Frustrating spins 1 on an 8-site fragment of the face-centred cubic lattice

All 8 sites have spin s = 1. H = Σ J Sᵢ·Sⱼ over 12 bonds:
J = 1 on 1–4, 2–5, 3–4, 4–7, 4–8, 5–6, 5–7, 5–8
J = x on 3–7, 4–5, 6–8, 7–8
As x rises from 0, bound the first point x* at which the ground state's total spin changes.

Bounds are rounded outwards (lower ones down, upper ones up), and the intercepts and slopes of the states' lines are rounded up. Percentages come from the printed bounds.

Write H = A + xB. For x ≤ 0, Lieb–Mattis applies to the sublattices {1,2,3,6,7,8} and {4,5}, of spins 6×1 = 6 and 2×1 = 2, so S = 4. Let E be the lowest energy with S = 4, and F that of the other 8 sectors. Certified diagonalization (<0.1 s) gives, at x = 0:
S | multiplets | energy ≥ | slope ⟨B⟩ ≤
0 | 91 | −7.331 | 0.993
1 | 232 | −8.108 | 1.684
2 | 280 | −8.763 | 2.358
3 | 238 | −9.354 | 3.047
4 | 154 | −9.899 | 3.747
5 | 76 | −6.452 | 3.828
6 | 28 | −2.377 | 3.829
7 | 7 | 2.438 | 3.917
The one sector left out has energy ≥ 7.999.

Split B into solvable pieces, with S(…) summing spins:
  0.5 S₇·S(3,8) ≥ −0.5×1×(2 + 1) = −1.5; likewise S₈·S(6,7)
  0.5 S₃·S₇ ≥ −0.5×1×(1 + 1) = −1; likewise S₆·S₈
  S₄·S₅ ≥ −1×(1 + 1) = −2
Pairs in several pieces get their full J: 2×0.5 = 1 on 3–7, 7–8 (and pairs equivalent by symmetry). So B ≥ −2×1.5 − 2×1 − 2 = −7. By Weyl, F ≥ −9.354 − 7x while E's state at x = 0 gives E ≤ −9.898 + 3.747x, so x* ≥ 0.544/10.747 ≥ 0.0506.

E and F are concave, so they lie above their chords and below their states' lines ⟨A⟩ + x⟨B⟩. The spin holds while one of E's lines is under F's chords, and has changed once one of F's lines is under E's chords. A coarse scan first finds the spin changed at x = 0.5, so start there.
x = 0.5: E ≥ −8.075 with line −9.823 + 3.498x, and F ≥ −8.495 (S = 1) with line −6.775 − 3.436x.
  −9.898 + 3.747x minus F's chord is −0.544 at 0 and 0.4705 at 0.5, so x* ≥ 0.5×0.544/1.0145 ≥ 0.26.
  −6.775 − 3.436x minus E's chord is 3.124 at 0 and −0.418 at 0.5, so x* ≤ 0.5×3.124/3.542 ≤ 0.45.
x = 0.4: E ≥ −8.429 with line −9.86 + 3.58x, and F ≥ −8.443 (S = 3) with line −8.909 + 1.168x.
  −9.86 + 3.58x minus F's chord is −0.506 at 0 and 0.015 at 0.4, so x* ≥ 0.4×0.506/0.521 ≥ 0.3884.
  −8.909 + 1.168x minus E's chord is 0.99 at 0 and −0.0128 at 0.4, so x* ≤ 0.4×0.99/1.0028 ≤ 0.3949.
x = 0.39: E ≥ −8.4644 with line −9.8627 + 3.5859x, and F ≥ −8.4542 (S = 3) with line −8.935 + 1.2333x.
  [0, 0.39] is safe: at worst, at 0.39, −8.464 < −8.455.
  −9.8627 + 3.5859x minus F's chord is −0.009999 at 0.39 and 0.01466 at 0.4, so x* ≥ 0.39 + 0.01×0.009999/0.024659 ≥ 0.3940.
  −8.935 + 1.2333x minus E's chord is 0.010387 at 0.39 and −0.01268 at 0.4, so x* ≤ 0.39 + 0.01×0.010387/0.023067 ≤ 0.3946.

So 0.3940 ≤ x* ≤ 0.3946. The width is 0.15% of the lower end, and Weyl's bound reached 13% of that end. To first order in x, S = 3 would cross at (−9.354 + 9.899)/(3.747 − 3.047) ≈ 0.779. Classical spins start to cant near 0.382. Further diagonalization finds a ground state with S = 3 at x = 0.396; S = 1 at x = 0.5; S = 0 at x = 1, 1.5, 2, 3, 5 and 10.